Sums of squares for a spin-½ chain with XXZ, XZ, ZZ and Z terms

Each site n ∈ ℤ has a spin ½, with Pauli matrices Xₙ, Yₙ, Zₙ, and

H = Σₙ [−XₙXₙ₊₁Zₙ₊₂ − 0.5 (XₙZₙ₊₁ + Zₙ) + 2 ZₙZₙ₊₁].

Bound the ground-state energy per site, e, by writing H as a constant plus squares.

Bounds are rounded outwards (lower ones down, upper ones up). Gaps come from the printed numbers.

Term by term, e ≥ −4. Anticommuting terms do better, with a term shared among its translates where that helps: (−0.5X₁X₂Z₃ + 2Z₂Z₃ − 0.5X₃X₄Z₅ − 0.5X₃Z₄)² = 4.75, which leaves −0.5Z₁, so e ≥ −0.5 − √4.75 ≥ −2.680.

A square A†A has a nonnegative mean, and a Pauli string's lies in [−1, 1]. Write ≃ for equality once summed over translates.
A = 8 − iY₂ − Z₃ + 8Z₂Z₃ − X₃Z₄ − 2X₁X₂Z₃ − 2X₃X₄Z₅ has A†A = 139 − 16Z₂ − 16Z₃ + 4X₁X₂ − 16X₂Z₃ + 128Z₂Z₃ − 16X₃Z₄ − 32X₁X₂Z₃ − 4X₁Z₂Z₃ − 32X₃X₄Z₅ ≃ 139 − 32Z₁ + 4X₁X₂ − 32X₁Z₂ + 128Z₁Z₂ − 64X₁X₂Z₃ − 4X₁Z₂Z₃.
The summand of H is then ≃ 0.015625 A†A − 2.171875 − 0.0625 X₁X₂ + 0.0625 X₁Z₂Z₃, so e ≥ −2.171875 − 0.0625 − 0.0625 = −2.296875.

A better choice:
B = 1 − Z₁ − Z₂ + Z₁Z₂ has B†B = 4 − 4Z₁ − 4Z₂ + 4Z₁Z₂ ≃ 4 − 8Z₁ + 4Z₁Z₂.
C = 8 + 7Z₂Z₃ − 2X₃Z₄ − 2X₁X₂Z₃ − 2X₃X₄Z₅ has C†C = 125 + 112Z₂Z₃ − 32X₃Z₄ − 32X₁X₂Z₃ − 32X₃X₄Z₅ ≃ 125 − 32X₁Z₂ + 112Z₁Z₂ − 64X₁X₂Z₃.
The summand of H is then ≃ 0.0625 B†B + 0.015625 C†C − 2.203125, so e ≥ −2.203125.

Matrix-product states of bond dimension χ give e ≤ −2.1465 (χ = 2), −2.1479 (χ = 4) and −2.14799 (χ = 8 to 32). From its unrounded means, the best has ⟨B†B⟩ = 0.227 and ⟨C†C⟩ = 2.621. With their weights these contribute 0.0142 + 0.0410 = 0.0552, which up to rounding is its excess over −2.203125. The best product state found has −2.03122, which puts the correlation energy at about 0.11677. Gaps to −2.14799 below are fractions of that.

A semidefinite program finds the best squares built from all strings, of limited length, in a window of sites, with leftover terms of H bounded by their size:

most factors | most sites spanned | window | strings | e ≥ | gap | time
1 | 1 | 4 | 13 | −3.078 | 796% | 0.01 s
1 | 1 | 12 | 37 | −3.078 | 796% | 0.02 s
2 | 2 | 4 | 40 | −2.253 | 90% | 0.02 s
2 | 2 | 10 | 112 | −2.208 | 51% | 0.3 s
2 | 3 | 6 | 100 | −2.185 | 32% | 0.2 s
3 | 3 | 4 | 112 | −2.253 | 90% | 0.2 s
3 | 3 | 6 | 208 | −2.1495 | 1.3% | 2 s
2 | 3 | 10 | 184 | −2.178 | 26% | 2 s

So −2.1495 ≤ e ≤ −2.14799. The lower bound comes from the row (3, 3, 6), by a separate certificate that is not printed. The row (2, 3, 6) falls from −2.185 to −2.195 when the squares may not use Xₙ anywhere, −2.191 without XₙZₙ₊₁, −2.191 without ZₙZₙ₊₁, −2.191 without Yₙ, −2.190 without ZₙZₙ₊₂, −2.188 without YₙZₙ₊₁, −2.188 without the identity and −2.187 without Zₙ. Other strings, which it uses no more than these, were not tested.

uncertified mean | best row's optimum | trial state
XₙXₙ₊₁Zₙ₊₂ | 0.222 | 0.217
XₙZₙ₊₁ | 0.124 | 0.124
ZₙZₙ₊₁ | −0.931 | −0.933
Zₙ | 0.005 | 0.005